Bounds from closed walks for the Hubbard model of linear [N]phenylene

An infinite chain of C6H2 units is modelled by one π orbital on each of the sites A, B, C, D, E, F (carbon). Each cell's bonds, with the far end's cell offset in brackets, are of three types:
  α: A–B, A–F, C–D, D–E, with t = 2.4
  β: B–C, E–F, with t = 2.4
  γ: B–F(1), C–E(1), with t = 2.2
Coordination numbers are 2 for A and D, and 3 for B, C, E and F.

  H = −Σ_bonds t T_ij + Σ_sites U d_i,

with T_ij = Σ_σ (c†_iσ c_jσ + h.c.), n_i = n_i↑ + n_i↓ and d_i = n_i↑ n_i↓. Here U = 6. Energies are in eV. There is n = 1 electron per site, and e is the ground-state energy per site. What do closed walks prove about e and ⟨d⟩?

Bounds are rounded outwards (lower ones down, upper ones up). Gaps come from the printed bounds, as does the percentage after “at least”, which is rounded down.

The Langer–Mattis bound. The lattice is bipartite, so averaging over particle–hole conjugation makes every ⟨n_iσ⟩ = ½. Then b_iσ = (2n_i,−σ − 1)c_iσ has {b, b†} = 1 and ⟨{c, b†}⟩ = 0, so c and b obey Pauli's principle as two orbitals would. Since d = (c†b + b†c)/4 + n_σ/2, H is quadratic in them apart from U/4 per site, and a level ε of the hopping matrix gives the block [[ε, 0.75], [0.75, 0]] for each spin. Filling the negative levels gives
  e ≥ 1.5 − avg √(ε² + 2.25),
where avg is the mean over that matrix's spectrum. The Fermi sea in a staggered magnetic field ±Δ has ⟨d_i⟩ = ¼ − m_i², m_i being its staggered shift of ⟨n_i↑⟩. With |U|m² ≥ 2Δm − Δ²/|U|,
  e ≤ 1.5 + Δ²/6 − avg √(ε² + Δ²).

At wave number k the levels solve ε⁶ − 44.24ε⁴ + (50.688 cos k)ε³ + 377.7808ε² − (537.2928 cos k)ε − 443.252736 + 321.159168 cos 2k = 0. Let w count the walks of j steps to each site, weighted by the product of their t. Then Σw², averaged over the start, is M_2j = avg ε^2j.
  From A (and likewise D), by j:
    1: 2.4 on B, F. Σw² = 11.52.
    2: 11.52 on A; 5.76 on C, E; 5.28 on B(−1), F(1). Σw² = 254.8224.
    3: 53.088 on B, F; 27.648 on D; 25.344 on C(−1), E(1); 12.672 on A(−1), A(1). Σw² ≈ 8006.9.
  From B (and likewise C, E and F), by j:
    1: 2.4 on A, C; 2.2 on F(1). Σw² = 16.36.
    2: 16.36 on B; 10.56 on E(1); 5.76 on D, F; 5.28 on A(1). Σw² = 473.3968.
    3: 76.32 on C; 74.008 on F(1); 53.088 on A; 27.648 on E; 25.344 on D(1); 12.672 on B(−1), B(1). Σw² ≈ 15848.
Carried on to j = 6, this gives M_2 = (2 × 11.52 + 4 × 16.36)/6 = 1106/75, M_4 = (2 × 254.8224 + 4 × 473.3968)/6 ≈ 400.54, M_6 ≈ 13234, M_8 ≈ 469910, M_10 ≈ 17249000 and M_12 ≈ 645720000. Numbers marked ≈ are rounded from exact fractions, which the later steps use.

In x = ε², the square root has negative even derivatives and positive odd ones. So Gauss's quadrature overestimates its mean, and Radau's, with an extra node at x = 0, underestimates it.
  One Gauss node, at M_2: e ≥ 1.5 − √(1106/75 + 2.25) ≥ −2.6228.
  One Radau node, at M_4/M_2 ≈ 27.161 with weight M_2²/M_4 ≈ 0.54293, and Δ = 1.9: 1.5 + 361/600 − (0.45707) × 1.9 − (0.54293)√(27.161 + 3.61) gives e ≤ −1.7784.
More nodes are zeros of the orthogonal polynomials P_(j+1) = εP_j − a_j P_(j−1), with a_j = 1106/75, 514897/41475, ≈12.865, ≈6.8696, ≈11.898, ≈11.982. An equation with ≈ has rounded coefficients, and the nodes solve the exact one. Each sum is of weight × square root, and its bound is certified from unrounded values.
  Gauss, to M_6: x² − 40.026x + 189.71 ≈ 0 at 5.49382 and 34.53242; 0.68136 × 2.78277 + 0.31864 × 6.06485 ≈ 3.82857, so e ≥ −2.3286.
  Radau, to M_8, Δ = 1.5: x² − 46.896x + 376.3 ≈ 0 at 10.27585 and 36.61995; 0.22664 × 1.50000 + 0.51525 × 3.53919 + 0.25811 × 6.23458 ≈ 3.77274, so e ≤ −1.8977.
  Gauss, to M_10: x³ − 58.794x² + 852.54x − 2257.3 ≈ 0 at 3.39792, 17.55555 and 37.84060; 0.50847 × 2.37654 + 0.27512 × 4.45034 + 0.21641 × 6.33171 ≈ 3.80302, so e ≥ −2.3031.
  Radau, to M_12, Δ = 1.42: x³ − 70.776x² + 1414.5x − 6766.2 ≈ 0 at 6.98253, 24.94034 and 38.85338; 0.15103 × 1.42000 + 0.49353 × 2.99982 + 0.18037 × 5.19199 + 0.17507 × 6.39295 ≈ 3.75066, so e ≤ −1.9145.
Walks of 16 steps give −2.2953 ≤ e ≤ −1.9179, and of 24 steps give −2.2933 ≤ e ≤ −1.9194, and of 32 steps give −2.2932 ≤ e ≤ −1.9196, in <0.1 s. By Radau's rule the lower formula is at most −2.2930.

Anderson's bound instead spreads one cell of H − μN over equivalent terms of an operator h on the sites A0 B0 C0 D0 E1 F1, numbered from 1, and takes its lowest level over all particle numbers. Sites are named by position, so B1 is site B of cell 1. The best weights, at μ = 3, round to
  h = −9.6(T_12 + T_34)/2 − 4.78 T_23 − 0.02 T_56 − 4.4(T_26 + T_35)/2 + 12(d_1 + d_4)/2 + 24.41(d_2 + d_3)/2 − 0.41(d_5 + d_6)/2 − 6(n_1 + n_4)/2 − 12.21(n_2 + n_3)/2 + 0.21(n_5 + n_6)/2.
With 0, 1, 2, … electrons the lowest levels are about 0.00, −13.45, −24.18, −29.48, −33.626, −33.638, −33.642, −33.634, −33.617, −29.47, −24.17, −13.44, 0.00. The proved minimum gives e ≥ [−33.6422 + 3 × 6]/6 ≥ −2.6071. A separate certificate, not shown, has less rounded coefficients, and its own minimum over all particle numbers gives −2.6069.
Below, U varies, and the best bounds' gap is relative to |upper bound|.
U | Langer–Mattis | cluster | upper bound | gap
1.5 | −3.0316 | −3.5069 | −2.9805 | 1.7%
3 | −2.7462 | −3.1772 | −2.6100 | 5.2%
6 | −2.2932 | −2.6069 | −1.9196 | 19%
12 | −1.6883 | −1.7929 | −1.1367 | 49%
24 | −1.0646 | −1.0125 | −0.6016 | 68%
The cluster is better at U = 24. At large U the two formulas tend to −(2212/75)/|U| and −(1106/75)/|U|.

At U = 6, a matrix-product state of bond dimension 100 improves the upper bound to −2.1150, so at least 52% of the gap between the two 32-step bounds lies on the upper side. Thus −2.2932 ≤ e ≤ −2.1150 eV. The lower bound comes from walks of 32 steps, by a separate certificate that is not shown. Since e is concave in U with slope ⟨d⟩, the chord to U = 12 gives ⟨d⟩ ≥ (−1.6883 + 2.1150)/6 ≥ 0.071, and that to U = 1.5 gives ⟨d⟩ ≤ (−2.1150 + 3.0316)/4.5 ≤ 0.204. Uncertified, the lower formula's slope is 0.130, and the best trial state has 0.165.